The 4sσ level of NaHe¹²⁺ at R = 4 bohr

An electron in ℝ³ has H = −½Δ − 11/r_A − 2/r_B in atomic units, with A and B fixed 4 apart. In ξ = (r_A+r_B)/4 and η = (r_B−r_A)/4, 4sσ has axial angular momentum m = 0, 3 nodes in ξ and no node in η. We enclose the 4sσ eigenvalue E.

Bounds are rounded outwards (lower ones down, upper ones up). Gaps and percentages come from the printed numbers, unless stated otherwise.

At R = 0 the level is the 4s state of charge 13, at −169/32. At large R, 4sσ becomes A's n = 4 parabolic state with n₁ = 3, n₂ = 0, at −121/32. The multipole series −121/32 − 2/R + 36/(11R²) − 624/(121R³) estimates −4.157, without proof.

With E = −(1/8)p², 2r_Ar_B(H−E) splits into
X = −∂(ξ²−1)∂ + p²(ξ²−1) − 52ξ on ξ > 1 and Y = −∂(1−η²)∂ + p²(1−η²) − 36η on |η| < 1.
Let α be X's fourth eigenvalue, and β Y's lowest. Both grow with p, and they cancel at the p of 4sσ. So any p and λ with α ≥ λ ≥ −β prove E ≥ −(1/8)p², and the reverse inequalities prove the reverse.

For a lower bound take p = 5.77 and λ = 22.7, and put ν = 52/2p = 2600/577 and x = 11.54(ξ−1). Expand in Laguerre functions, f = e^(−x/2) Σ cₖLₖ(x). X is the diagonal 23.08(k+1/2) − ν(ν−1) − 52, plus D†D with D = x d/dx + x/2 − 2023/577. D†D is a sum of squares that link neighbouring k. Dropping the squares that reach k ≥ 5 can only lower X − 22.7. It leaves a diagonal tail ≥ 36.4 and this form, exact in the proof and rounded here:
−78.96c₀² − 55.88c₁² − 32.80c₂² − 9.719c₃² + 13.36c₄² + (3.506c₀ + c₁)² + (2.506c₁ + 2c₂)² + (1.506c₂ + 3c₃)² + (0.5061c₃ + 4c₄)².
Gaussian elimination, here and below on the exact form, gives the pivots −66.7 (c₀), −48.4 (c₁), −26.0 (c₂), 0.322 (c₃), 16.6 (c₄). Each negative one counts an eigenvalue under λ, and with 3 negative pivots, α ≥ 22.7.

On series Σ (2l+1)uₗPₗ(η) of Legendre polynomials, Y + 22.7 has the form Σ [(2l+1)(l²+l−13.3)uₗ² + 36(l+1)(uₗ−uₗ₊₁)² + 33.2929(l+1)(l+2)(uₗ−uₗ₊₂)²/(2l+3)]. Dropping the squares that reach l ≥ 8 leaves a tail ≥ 58.7 and this symmetric 8×8 band matrix:
l | diagonal | to l+1 | to l+2 | pivot
0 | 44.90 | −36 | −22.20 | 44.9
1 | 114.1 | −72 | −39.95 | 85.2
2 | 222.8 | −108 | −57.07 | 117
3 | 356.8 | −144 | −73.98 | 146
4 | 532.2 | −180 | −90.80 | 181
5 | 761.2 | −216 | −107.6 | 258
6 | 931.9 | −252 | – | 378
7 | 1000 | – | – | 526
With no negative pivot, β ≥ −22.7 and E ≥ −(1/8)(5.77)² ≥ −4.162.

For an upper bound keep every square, but set the coefficients with k ≥ 5 or l ≥ 8 to zero, which can only raise α and β. At p = 5.73, λ = 22.5 and ν = 2600/573, X − 22.5 gives
−79.09c₀² − 56.17c₁² − 33.25c₂² − 10.33c₃² + 12.59c₄² + (3.538c₀ + c₁)² + (2.538c₁ + 2c₂)² + (1.538c₂ + 3c₃)² + (0.5375c₃ + 4c₄)² + (−0.4625c₄)²,
with pivots −66.6 (c₀), −48.5 (c₁), −26.4 (c₂), −0.235 (c₃), 48.4 (c₄), so α < 22.5. Y + 22.5 gives Σ [(2l+1)(l²+l−13.5)uₗ² + 36(l+1)(uₗ−uₗ₊₁)² + 32.8329(l+1)(l+2)(uₗ−uₗ₊₂)²/(2l+3)], which is about −40 at (u₀, u₁, u₂, u₃, u₄, u₅, u₆, u₇) = (27, 23, 17, 11, 6, 3, 1, 0). So β < −22.5 and E < −4.104.

Keeping N Laguerre and L Legendre terms, and tuning p, gives these bounds on E. The spreads are the distances between the two bounds on α, and on β, at the true p.
N | L | α spread | β spread | lower | upper | gap/(−E) | time
0 | 0 | – | – | −6.14 | none | – | 6 ms
5 | 2 | 0.001 | 32 | −5.13 | −3.07 | 50% | 8 ms
5 | 4 | 0.001 | 10 | −4.66 | −3.93 | 18% | 10 ms
5 | 6 | 0.001 | 2 | −4.23 | −4.11 | 2.9% | 10 ms
5 | 8 | 0.001 | 0.07 | −4.1406 | −4.1356 | 0.12% | 10 ms
5 | 10 | 0.001 | 0.001 | −4.13650 | −4.13633 | 0.0041% | 10 ms
6 | 12 | 2×10⁻⁵ | 1×10⁻⁵ | −4.1363742 | −4.1363722 | 4.8×10⁻⁵% | 10 ms
8 | 14 | 1×10⁻⁸ | 5×10⁻⁸ | −4.1363727241 | −4.1363727200 | 9.9×10⁻⁸% | 10 ms
The first row, with no squares, solves 14p + 26/p − 676/p² = 88. With long cuts but one whole group of squares omitted, the bound is −4.84 without D†D (17% too low), −4.57 without p²(1−η²) (10% too low) and −4.35 without 36(1−η) (5.2% too low). The estimate −4.157 was 0.50% too low.

Uncertified, the eigenfunctions of X and Y for 4sσ have ⟨ξ⟩ = 1.563, ⟨ξ²⟩ = 2.650, ⟨η⟩ = 0.926 and ⟨η²⟩ = 0.864. So ⟨1/r_A⟩ = (1/2)(1.563 + 0.926)/(2.650 − 0.864) = 0.697, ⟨1/r_B⟩ = (1/2)(1.563 − 0.926)/(2.650 − 0.864) = 0.178. Their unrounded values give ⟨−½Δ⟩ = 3.88 and, by the virial theorem, dE/dR = 0.063.

Changing B's charge at R = 4, cuts that reach a gap of 0.01% before rounding give:
Z_B | p | N | L | E
0 | 5.5 | 4 | 10 | [−3.7814, −3.7812]
0.5 | 5.6 | 5 | 10 | [−3.8700, −3.8698]
1 | 5.6 | 5 | 10 | [−3.9587, −3.9585]
1.5 | 5.7 | 5 | 10 | [−4.0476, −4.0473]
2 | 5.8 | 5 | 10 | [−4.1365, −4.1363]
2.5 | 5.8 | 5 | 10 | [−4.2256, −4.2254]
3 | 5.9 | 5 | 10 | [−4.3148, −4.3146]